Whole electrons as constraints: triplet MgN⁺ as its bond stretches, (4e, 7o)

The bond length is set to r = 2.1, 4.2, 5.2 and 6.7 Å. At each point H is the Coulomb Hamiltonian of 4 electrons in the 7 active orbitals of a ³A₂ CASSCF/def2-SVP solution, with 7 inner orbitals (5 a₁, 1 b₁, 1 b₂) kept full. This finite model is defined by its integrals in double precision, and its lower bounds say nothing about the continuum.

The active orbitals are rotated to diagonalize their Löwdin population on one side of the bond, A (N), assigned to A if that exceeds ½, and made natural within each side. At 6.7 Å, A has orbitals 1, 2, 3, 4, 5 and 6 of these (C2v labels), where outer means beyond the valence shells:
1 (b₁): N 2pπ
2 (b₂): N 2pπ
3 (a₁): N 2pσ
4 (a₁): outer N pσ
5 (b₁): outer N pπ
6 (b₂): outer N pπ
7 (a₁): Mg 3sσ

E(r) is H's lowest triplet eigenvalue, in millihartree (mEh) from −253.648 hartree, and the stretching energy is E(6.7 Å) − E(2.1 Å). Do the density-matrix lower bounds share out fractions of an electron, and what does it buy to forbid that?

Energy bounds are rounded outwards (lower ones down, upper ones up). The gaps and percentages that follow come from the printed numbers, and are rounded up where marked ≤.

⟨H⟩ is linear in the one- and two-electron density matrices (the moments), so its minimum under conditions that every state obeys is a lower bound, here certified in interval arithmetic. The minimizing moments are called the optimum. With annihilators a, occupations n = a†a and their total N, ⟨B†B⟩ ≥ 0 for any linear combination B of monomials aa (D), a†a† (Q) or a†a (G). For aaa (T1) or a†aa (T2), the three-electron terms cancel in ⟨B†B + BB†⟩ ≥ 0. With S_z = S = 1, the sum rules are ⟨X(N↑ − 3)⟩ = ⟨X(N↓ − 1)⟩ = ⟨XS₊⟩ = 0 for X = 1 or a†a.

A count K, meaning a sum of occupations with integer coefficients, has integer eigenvalues, so ⟨(K − j)(K − j − 1)⟩ ≥ 0 for every whole j. This cut is linear in the moments. It says that if ⟨K⟩ has the fractional part f, then K's variance is at least f(1 − f), where G only asks for 0.

Full CI gives a numerically exact trial state Ψ, and a stretching energy of 11.91 mEh. Each lower bound below is followed by its gap to the trial energy, as a share of that. N_A counts the active electrons on A, and is listed by its mean and variance (rounded and uncertified).
r | E ≤ | N_A in Ψ | E ≥ by DQG | its N_A | E ≥ by DQG+T1+T2 | its N_A
2.1 Å | −0.355 | 3.297, 0.228 | −1.714 (11%) | 3.297, 0.227 | −0.390 (0.29%) | 3.298, 0.228
4.2 Å | 10.105 | 2.999, 0.002 | 9.641 (3.9%) | 2.999, 0.003 | 10.103 (≤ 0.017%) | 2.999, 0.002
5.2 Å | 11.172 | 3.000, 0.000 | 10.752 (3.5%) | 3.000, 0.001 | 11.171 (≤ 0.0084%) | 3.000, 0.000
6.7 Å | 11.555 | 3.000, 0.000 | 11.150 (3.4%) | 3.000, 0.000 | 11.554 (≤ 0.0084%) | 3.000, 0.000
At 6.7 Å neither optimum clearly breaks the cut for N_A, but other counts can still be too sharp.

At 6.7 Å, Ψ has the leading weights |1110001⟩ 0.995, |0101101⟩ 0.0016, |1001011⟩ 0.0016, |0010111⟩ 0.0016 (digits are occupations), and the mean occupations 1.00, 1.00, 1.00, 0.00, 0.00, 0.00, 1.00. The DQG optimum has 1.00, 1.00, 1.00, 0.00, 0.00, 0.00, 1.00. A search over coefficients 0 and ±1 now adds, at first one at a time, cuts that are violated by over 0.001 (n with no arrow counts both spins). Each line describes the optimum under the cuts above it, only the first few are shown, and a sum marked ≈ was taken before rounding. From DQG, each line's cut is the best of up to six tried.

From DQG, where E ≥ 11.150:
K = n₁ + n₂ + n₃ + n₅ + n₆ − n₇ has the mean 1.9966 and the variance 0.0012, below 0.9966×0.0034 = 0.0034 (in Ψ, 1.9967 and 0.0033). Imposing ⟨(K − 1)(K − 2)⟩ ≥ 0 gives E ≥ 11.182, with 7.9% of the gap closed.
K = n₁ + n₂ + n₃ + n₄ − n₇ has the mean 1.9943 and the variance 0.0037, below 0.9943×0.0057 = 0.0057 (in Ψ, 1.9935 and 0.0098). Imposing ⟨(K − 1)(K − 2)⟩ ≥ 0 gives E ≥ 11.223, with 18% of the gap closed so far.

At 4.2 Å, the orbitals are 1 [N 2pπ, b₁], 2 [N 2pπ, b₂], 3 [N 2pσ, a₁], 4 [outer N pσ, a₁], 5 [outer N pπ, b₁], 6 [outer N pπ, b₂] and 7 [Mg 3sσ, a₁], with the first 6 on A. Ψ has the leading weights |1110001⟩ 0.993, |0101101⟩ 0.0017, |1001011⟩ 0.0017, |0010111⟩ 0.0016, and the mean occupations 1.00, 1.00, 1.00, 0.00, 0.00, 0.00, 1.00. The DQG optimum has 1.00, 1.00, 1.00, 0.00, 0.00, 0.00, 1.00.

From DQG, where E ≥ 9.641:
K = n₃ + n₄ + n₇ − n₁ − n₂↑ − n₆↑ has the mean 0.0867 and the variance 0.0773, below 0.0867×0.9133 = 0.0792 (in Ψ, 0.0859 and 0.0790). Imposing ⟨K(K − 1)⟩ ≥ 0 gains next to nothing.
K = n₃ + n₄ + n₇ − n₁↑ − n₂ − n₅↑ has the mean 0.0862 and the variance 0.0773, below 0.0862×0.9138 = 0.0788 (in Ψ, 0.0859 and 0.0790). Imposing ⟨K(K − 1)⟩ ≥ 0 gains next to nothing.

The lower bounds after up to 12 such cuts each, with the share of each gap that the cut for N_A alone closes, and that all of them close (– if the search found none violated by over 0.001 at the start, or there was no gap):
r | DQG and cuts | N_A alone | all cuts | DQG+T1+T2 and cuts | N_A alone | all cuts
2.1 Å | −1.714 (11%) | – | – | −0.390 (0.29%) | – | –
4.2 Å | 9.641 (3.9%) | – | 0% | 10.103 (≤ 0.017%) | – | –
5.2 Å | 10.784 (3.3%) | – | 7.6% | 11.171 (≤ 0.0084%) | – | –
6.7 Å | 11.223 (2.8%) | – | 18% | 11.554 (≤ 0.0084%) | – | –

At 6.7 Å, DQG with cuts (9.7 s, the whole search included) is still looser than DQG+T1+T2 without (5.0 s). In this orbital space the stretching energy is at least 11.150 − (−0.355) = 11.505 mEh by DQG, and at least 11.554 − (−0.355) = 11.909 by DQG+T1+T2.